Zero-point isotope shift between ²⁰²Hg³²S and ²⁰²Hg³⁴S

The ³Π state of ²⁰²Hg³²S, not rotating and with electron spin ignored, is modelled in cm⁻¹ on the whole line by

H = −2.4429 d²/dx² + V, V = 2825y² − 130y⁴ − 60y⁵, y = 1 − e⁻ˣ < 1.

Here x = 2(r − 2.599) for a bond length r in Å, and the reduced mass 27.6026 u gives the kinetic coefficient K = 2.4429. V was fitted to B3LYP/def2-TZVPP energies from 2.37 to 3.08 Å (rms error 0.2 cm⁻¹ about its unrounded minimum) and made to keep a single well outside that range; the rounded numbers define H.

For ²⁰²Hg³⁴S (reduced mass 29.0775 u) V is the same and K = 2.31899. With E(K) the lowest eigenvalue, bound Δ = E(2.4429) − E(2.31899), and the rms spread of r in ²⁰²Hg³²S. All claims are about this model, not about experiment.

Bounds, including derived ones and any figure marked "at least", are rounded outwards (lower ones down, upper ones up). Percentages of Δ come from the printed bounds, and ⟨V⟩ is the printed upper bound less the kinetic energy.

Sturm's theorem gives V ≥ 2635y², a Morse curve, so at each K used below

E(K) ≥ √(2635K) − K/4.

This is 79.62 for ²⁰²Hg³²S and 77.59 for ²⁰²Hg³⁴S. The state exp(−px − be⁻ˣ) has kinetic energy Kp/2. For ²⁰²Hg³²S, p = 33.4 and b = 33.9 give 40.796430 and ⟨V⟩ ≈ 41.583606, so E ≤ 82.380036, with energy variance 0.03453. For ²⁰²Hg³⁴S, p = 34.3 and b = 34.8 give 39.770679 and ⟨V⟩ ≈ 40.510217, so E ≤ 80.280896, with energy variance 0.02854. From V ≥ 2630y², the next levels are at least 234.9 and 229. Temple's inequality subtracts 0.03453/152.52 and 0.02854/148.72, leaving the lower bounds 82.379809 and 80.280703.

Subtracting gives −0.7 ≤ Δ ≤ 4.8 with the Morse bound, which does not even fix the sign. But H is linear in K, so E(K) is concave, and the slope Δ/0.12391 lies between those of chords reaching a distance h further out on either side, to fictitious masses. Errors in E are then multiplied by 0.12391/h, while curvature costs more as h grows. With h = 1, the Morse formula gives E(3.4429) ≥ 94.38 and E(1.31899) ≥ 58.62, so

(94.38 − 82.380036)/1 ≤ Δ/0.12391 ≤ (80.280896 − 58.62)/1, or 1.4 ≤ Δ ≤ 2.7.

The table repeats this with three grades of bound on E, each also calculated at the fictitious masses. The last multiplies the trial state by a sextic in y (5 ms per mass), which gives [82.3799555, 82.3799557] and [80.2808295, 80.2808297] for the two real ones.

Δ from | Morse | Temple | Temple, 7 functions
subtraction | [−0.7, 4.8] | [2.09891, 2.09934] | [2.0991258, 2.0991262]
h = 1 | [1.4, 2.7] | [1.89, 2.44] | [1.89, 2.44]
h = 0.3 | [0.8, 3.3] | [2.01, 2.21] | [2.01, 2.21]
h = 0.09 | [−1.9, 5.8] | [2.052, 2.149] | [2.052, 2.149]
h = 0.02 | [−16, 19] | [2.066, 2.133] | [2.067, 2.132]
h = 0.005 | [−67, 69] | [2.066, 2.133] | [2.070, 2.129]

With the Morse bound, chords at h = 1 narrow the width from 262% of Δ to 62%. With Temple's, subtraction (0.020% of Δ) beats the best chords (3.2%, at h = 0.02). With 7 functions, subtraction (1.9×10⁻⁵% of Δ) beats the best chords (2.8%, at h = 0.005). The table's best ends give 2.0991258 ≤ Δ ≤ 2.0991262 cm⁻¹. The harmonic rule √2825·(√2.4429 − √2.31899) = 2.13426 is too high by at least 0.035; less the Morse term 0.12391/4 it is 2.10328, too high by at least 0.0041.

The slope dE/dK is ⟨−d²/dx²⟩. Chords to K = 2.4429 ± 0.002, with 11 functions, put it between 16.716 and 16.723, so Heisenberg's inequality gives Var x ≥ 1/(4·16.723). In the other direction, the sum rule Σₙ(Eₙ − E₀)|x₀ₙ|² = 2.4429 gives Var x ≤ 2.4429/(E₁ − E₀). From V ≥ 2630y², E₂ ≥ 385, and Lehmann's method with 10 functions proves E₁ − E₀ ≥ 160.919. Dividing by the scale 2 Å⁻¹, the rms spread of r in ²⁰²Hg³²S lies in [6.113, 6.161] pm. A grid solution has 6.137 pm, with 1.5% of the sum rule beyond n = 1 (both uncertified). The harmonic value 6.0628 pm is too low by at least 0.050 pm.

Gaps and ratios use the printed bounds unless stated. Intermediate decimals and uncertified values are each rounded from full precision.